A particle in a floor plan of 13 rectangles

· · · A · ·
· · B C D E
F G H I · ·
· J K L M ·

The columns are 4, 3, 3, 2, 4 and 4 wide, and the rows, from the top, 2, 2, 1 and 3 high. Bound the lowest eigenvalue λ of the continuum −∇² in the lettered region, with ψ = 0 on its walls. Then bound the probabilities of some well-occupied rectangles.

Bounds, including those on probabilities, are rounded outwards (lower ones down, upper ones up). Gaps and the probabilities' ranges come from the printed bounds.

Enlarging the region lowers λ, so the enclosing 20×8 box gives λ ≥ π²(1/400 + 1/64) ≥ 0.1788. Rounding it into a disc of the same area 78 also lowers it (Faber–Krahn), so λ ≥ 2.4048²π/78 ≥ 0.2329. Along a wall-to-wall chord of length ℓ, the kinetic energy is at least π²/ℓ² per unit probability. Summed over the axis-parallel chords through a point, 1/ℓ² is 1/169 + 1/64 = 233/10816 in C; 1/144 + 1/64 = 13/576 in I and L; 1/169 + 1/36 = 205/6084 in B; 1/144 + 1/36 = 5/144 in H and K; 1/144 + 1/16 = 5/72 in G and J; 1/144 + 1/9 = 17/144 in M; and no less in A, D, E and F. So λ ≥ 233π²/10816 ≥ 0.2126.

The inscribed 5×6 rectangle BCHIKL gives λ ≤ 61π²/900 ≤ 0.6690. A better trial state mixes the normalized ground states of three rectangles, each extended by zero: u₁ on BCHIKL (5×6, level 0.6690), u₂ on GHIJKL (8×4, level 0.7711) and u₃ on JKLM (12×3, level 1.166). Where they overlap, (∫uᵢuⱼ, ∫∇uᵢ·∇uⱼ) is (0.618, 0.265) for u₁u₂; (0.469, 0.161) for u₁u₃; (0.722, 0.495) for u₂u₃. These are rounded to the safe side, and ψ = 10u₁ + 5u₂ + 2u₃ has ∫ψ² ≥ 224 and ∫|∇ψ|² ≤ 133.6815, so λ ≤ 0.5968.

Hersch's method gives each shared edge its own number p, and adds p∫ψ² over that edge to the energy on one side and −p∫ψ² on the other, which changes nothing in total. Each rectangle then separates into intervals with these Robin coefficients at their ends (∞ at walls), and λ is at least the lowest rectangle's level. The table gives each interval's two coefficients and its ground state, with rounded constants and coordinates measured within the rectangle, and adds up the exact levels, each rounded down.

rectangle | x ends: ground state | y ends: ground state | level ≥
A | (∞, ∞): sin(πx/2) | (−1.42, ∞): sinh(1.41(2−y)) | 2.467 − 1.988 = 0.479
B | (∞, 0.11): sin(0.586x) | (−0.4, ∞): sin(0.380(2−y)) | 0.342 + 0.144 = 0.486
C | (−0.11, 1.41): sin(0.506(2−x) + 0.34) | (−0.15, 1.42): sin(0.471(2−y) + 0.32) | 0.256 + 0.221 = 0.477
D | (−1.41, 1.41): exp(−1.41x) | (∞, ∞): sin(πy/2) | −1.989 + 2.467 = 0.478
E | (−1.41, ∞): sinh(1.41(4−x)) | (∞, ∞): sin(πy/2) | −1.988 + 2.467 = 0.479
F | (∞, −3.06): sinh(3.06x) | (∞, ∞): sin(πy) | −9.364 + 9.869 = 0.505
G | (3.06, −0.89): sinh(0.885x + 0.30) | (−0.54, ∞): sin(1.12(1−y)) | −0.784 + 1.259 = 0.475
H | (0.89, 0.13): sin(0.458x + 0.47) | (−0.07, 0.4): cos(0.521y + 0.13) | 0.209 + 0.271 = 0.480
I | (−0.13, ∞): sin(0.693(2−x)) | (−0.13, 0.15): sin(0.0223(1−y) + 0.15) | 0.479 + 0.0004 = 0.4794
J | (∞, −0.39): sinh(0.242x) | (∞, 0.54): sin(0.735y) | −0.059 + 0.539 = 0.480
K | (0.39, 0.17): cos(0.395x − 0.78) | (∞, 0.07): sin(0.565y) | 0.156 + 0.318 = 0.474
L | (−0.17, 0.79): sin(0.351(2−x) + 0.42) | (∞, 0.13): sin(0.595y) | 0.123 + 0.354 = 0.477
M | (−0.79, ∞): sinh(0.787(4−x)) | (∞, ∞): sin(πy/3) | −0.620 + 1.096 = 0.476

Hence λ ≥ 0.474, set by K. Subdividing tightens this. Each row below uses the optimal p on its grid for the lower bound, and Rayleigh–Ritz with piecewise biquadratic functions for the upper one. Graded parts grow as 1:3:5:… from both ends.

parts per side | numbers p | functions | lower | upper | gap/upper | time
1 | 15 | 31 | 0.478 | 0.524 | 8.8% | 5 ms
2 equal | 82 | 165 | 0.491 | 0.516 | 4.8% | 20 ms
4 equal | 372 | 745 | 0.502 | 0.514 | 2.3% | 40 ms
8 equal | 1576 | 3153 | 0.5075 | 0.5127 | 1.0% | 0.1 s
8 graded | 1576 | 3153 | 0.5097 | 0.5122 | 0.49% | 0.3 s
16 graded | 6480 | 12961 | 0.51137 | 0.51208 | 0.14% | 0.7 s

The certificate's 0.474 closes 86% of the gap between Faber–Krahn's 0.2329 and the upper bound 0.51208.

Add a potential ±v where the ground state has probability P. As a trial state it gives λ(±v) ≤ λ ± vP, so with λ ≤ 0.51208, Hersch's lower bounds on λ(+v) and λ(−v) confine P.

place | v | λ(+v) ≥ | λ(−v) ≥ | proved range of P | best trial state
K | 0.1 | 0.54775 | 0.47056 | 35.6% to 41.6% | 38.7%
H | 0.2 | 0.54484 | 0.47286 | 16.3% to 19.7% | 18.0%
L | 0.1 | 0.52408 | 0.49574 | 12.0% to 16.4% | 14.1%
B | 0.2 | 0.52801 | 0.48972 | 7.9% to 11.2% | 9.5%